12 repelling beads joined by 18 springs

Classical beads a to l move in three dimensions. Each of the springs ab, ah, bc, bf, bi, cd, cj, de, dh, ef, ek, el, fg, gh, gj, hi, jk, jl has the energy r²/2, and each of the 66 pairs of beads adds −ln r, r being their distance. Springs can cross. Enclose the lowest energy E₀.

Bounds are rounded outwards (lower ones down, upper ones up), the best c down, and energies in other dimensions up. Unless stated otherwise, gaps come from the printed bounds.

For any w > 0, −ln r ≥ m(w) − wr²/2 with m = (1 + ln w)/2, and equality at w = 1/r². Giving each pair a weight w leaves Σ m(w) plus a quadratic form in the positions, with the matrix Ω = L − L(w), where L is the springs' graph Laplacian and L(w) that of the weights. So Ω ⪰ 0 proves E₀ ≥ Σ m(w).

Equal weights. The degrees are 2, 4, 3, 3, 4, 3, 3, 4, 2, 4, 2, 2, and det(λ − L) = λ(λ − 2)⁴(λ − 6)(λ² − 6λ + 4)(λ² − 8λ + 14)². Its lowest nonzero root, 0.76393, must cover the eigenvalue 12w of L(w), so w = 0.06366 (rounded down) and E₀ ≥ −57.89.

Paths. There are 18, 36, 8, 4 pairs at graph distances D = 1, 2, 3, 4. Try w = c/D². By Cauchy–Schwarz a pair's r² is at most D times the sum of r² along a shortest path, so it loads each spring there by c/D, shared equally among such paths. The loads, divided by c, are
bc bf cj de dh ef gh gj: 1 + 5/2 + 2/3 + 1/4 = 4.4167
ab ah bi ek el hi jk jl: 1 + 3/2 + 1/3 + 1/4 = 3.0833
cd fg: 1 + 4/2 = 3
Loads up to 1 keep Ω ⪰ 0, so c ≈ 0.2264. The unrounded c gives m ≈ −0.2427, −0.9358, −1.3413, −1.6290 and E₀ ≥ −55.31. Testing Ω directly allows c = 0.3045, for −45.53.

Free weights. E is convex in the Gram matrix of the beads, so its minimum in 11 dimensions is easy to find, and its unrounded distances give the best w, here rounded down.
pairs | D | r | w | m | r in 3D
ab ah bi ek el hi jk jl | 1 | 1.673 | 0.357 | −0.0150 | 1.63–1.69
bc bf cj de dh ef gh gj | 1 | 2.235 | 0.2 | −0.3047 | 2.13–2.45
cd fg | 1 | 1.349 | 0.549 | 0.2002 | 1.17–1.28
ac ad af ag ci ck cl di dk dl fi fk fl gi gk gl | 2 | 3.568 | 0.0785 | −0.7723 | 3.34–3.85
ai kl | 2 | 1.527 | 0.428 | 0.0757 | 1.48–1.53
bd bg ce ch dj eg fh fj | 2 | 2.512 | 0.158 | −0.4226 | 2.08–2.69
be bj eh hj | 2 | 4.077 | 0.0601 | −0.9059 | 4.06–4.12
bh ej | 2 | 1.378 | 0.526 | 0.1788 | 1.07–1.47
cf cg df dg | 2 | 2.032 | 0.242 | −0.2094 | 1.44–2.30
ae aj bk bl ei hk hl ij | 3 | 5.378 | 0.0345 | −1.1834 | 5.31–5.55
ak al ik il | 4 | 6.686 | 0.0223 | −1.4016 | 6.73–6.77
Ω has the diagonal 0.43, 1.855, 0.937, 0.937, 1.855, 0.937, 0.937, 1.855, 0.43, 1.855, 0.43, 0.43, and exact elimination finds only the positive pivots 0.430, 0.894, 0.401, 0.676, 0.994, 0.008, 0.008, 0.006, 0.001, 0.01, 0.001. So E₀ ≥ −36.93. Weights of 14 digits (0.01 s) give −36.88, and with the best of 150 descents in 3D,
−36.88 ≤ E₀ ≤ −36.45.

Relative to the spring energy, which the virial theorem fixes at 33, the gap is 65% with equal weights, 57% with paths, 28% with the best c and 1.3% with free weights. The relaxed optimum spans 6 dimensions (numerically), with Σx² = 59.2, 3.22, 1.86, 1.86, 1.17, 1.17 along its principal axes. The trial has Σx² = 60.3, 5.37, 3.56. Of the gap, from unrounded values, 18.7% is the quadratic form Ω, and the tangents lose 81.3%, led by the rows of cf (29.5%), bd (16.0%) and bh (14.0%). The best energies found in 1D (−27.58) and in 2D (−35.33) obey the same bound.